Diffusion coefficient of Metropolis Kawasaki dynamics of a lattice gas with nearest-neighbour attraction

Each site of an infinite chain is empty (0) or holds a particle (1). Strings of adjacent sites change at these rates:
0100 ⇌ 0010: 1 both ways
0101 ⇌ 0011: 1 forward, 1/10 back
1100 ⇌ 1010: 1/10 forward, 1 back
1101 ⇌ 1011: 1 both ways
The equilibrium is a Markov chain along the line, in which 1 follows 0 with probability 1/6 and 0 follows 1 with probability 1/3. Particles are conserved, so there is no gap: if nothing else is conserved, hydrodynamics predicts that a wave of small wave number k relaxes at the rate Dk². Bound the Green–Kubo coefficient D.

Bounds are rounded outwards (lower ones down, upper ones up). Percentages come from the printed bounds, and the one after “at least” is rounded down.

The density is 1/3, and the particle number's variance per site is χ = (2/9)(3/2)/(1/2) = 2/3. By the Varadhan–Spohn formula, Dχ is the infimum of ΣPc(d + δG)². The sum is over the forward moves, of probability P, rate c and particle displacement d, and δG is the change in any weighted count G of local patterns. G = 0 gives Dχ ≤ (5/162) + (1/162) + (5/81)(1/10) + (1/81) = 1/18, so D ≤ 1/12.

Upper bounds. Let N count a pattern, with * for any site. Scaling one count optimally removes b²/A, where b = ΣPc·d·δG and A = ΣPc·δG². For G = N(1*11) − N(11*1), the flux Pc splits by (d, δG) as (1, −1): 52/6561, (1, 0): 305/8748, (1, 1): 25/2187, (1, 2): 35/26244. The distinct gains from a pattern of up to 4 sites that contains no 0, alone or less its mirror image:
G | b | A | D ≤
N(1*11) | 1/324 | 41/2916 | 0.08232
N(1*11) − N(11*1) | 1/162 | 2/81 | 0.08102

Lower bounds. Take other reversible rates a, of either sign, on the same moves, such that forward minus backward rates in a window equal h(window less its last site) − h(window less its first). Then ΣPa·δG = 0 for every G, and Cauchy–Schwarz gives Dχ ≥ (ΣPad)²/Σ(Pa²/c).
With each rule padded to 4 sites, take a = 6 for 0100→0010, 10 for 0101→0011, 1 for 1100→1010, 5 for 1101→1011. Then h = 6[*1*] − 5[*11] − 4[1*1] − 5[11*] + 9[111], where brackets test a pattern. So Dχ ≥ (10/27)²/(215/81), and D ≥ 10/129.
With each rule padded to 6 sites, take a = 19 for 001000→000100, 18 for 001001→000101, 18 for 101000→100100, 17 for 101001→100101, 20 for 001010→000110, 30 for 001011→000111, 10 for 101010→100110, 20 for 101011→100111, 2 for 011000→010100, 1 for 011001→010101, 3 for 111000→110100, 2 for 111001→110101, 14 for 011010→010110, 15 for 011011→010111, 15 for 111010→110110, 16 for 111011→110111. Then h = 19[**1**] − [**1*1] − 17[**11*] + 2[**111] + [*1**1] − 2[*1*1*] − 11[*1*11] − 17[*11**] + 20[*111*] + 9[*1111] + [1**1*] − [1*1**] − 9[1*1*1] + 9[1*111] − 11[11*1*] + 9[11*11] + 2[111**] + 9[111*1] + 9[1111*] − 18[11111]. So Dχ ≥ (29/27)²/(21.833), and D ≥ 0.07925.

Optimizing over all patterns, or all such rates, within a window:
sites | independent choices of a | D ≥ | D ≤ | seconds
2 | – | – | 0.08334 | 0.01
3 | – | – | 0.08334 | <0.01
4 | 2 | 0.07758 | 0.08102 | <0.01
5 | – | – | 0.08054 | 0.01
6 | 4 | 0.07932 | 0.08038 | 0.05
7 | – | – | 0.08031 | 0.2
8 | 10 | 0.07987 | 0.08029 | 0.7
10 | 32 | 0.08006 | – | 1

So 0.08006 ≤ D ≤ 0.08029, a width of 0.29% of the upper bound. The uncorrelated estimate G = 0 is too high by at least 3.7%.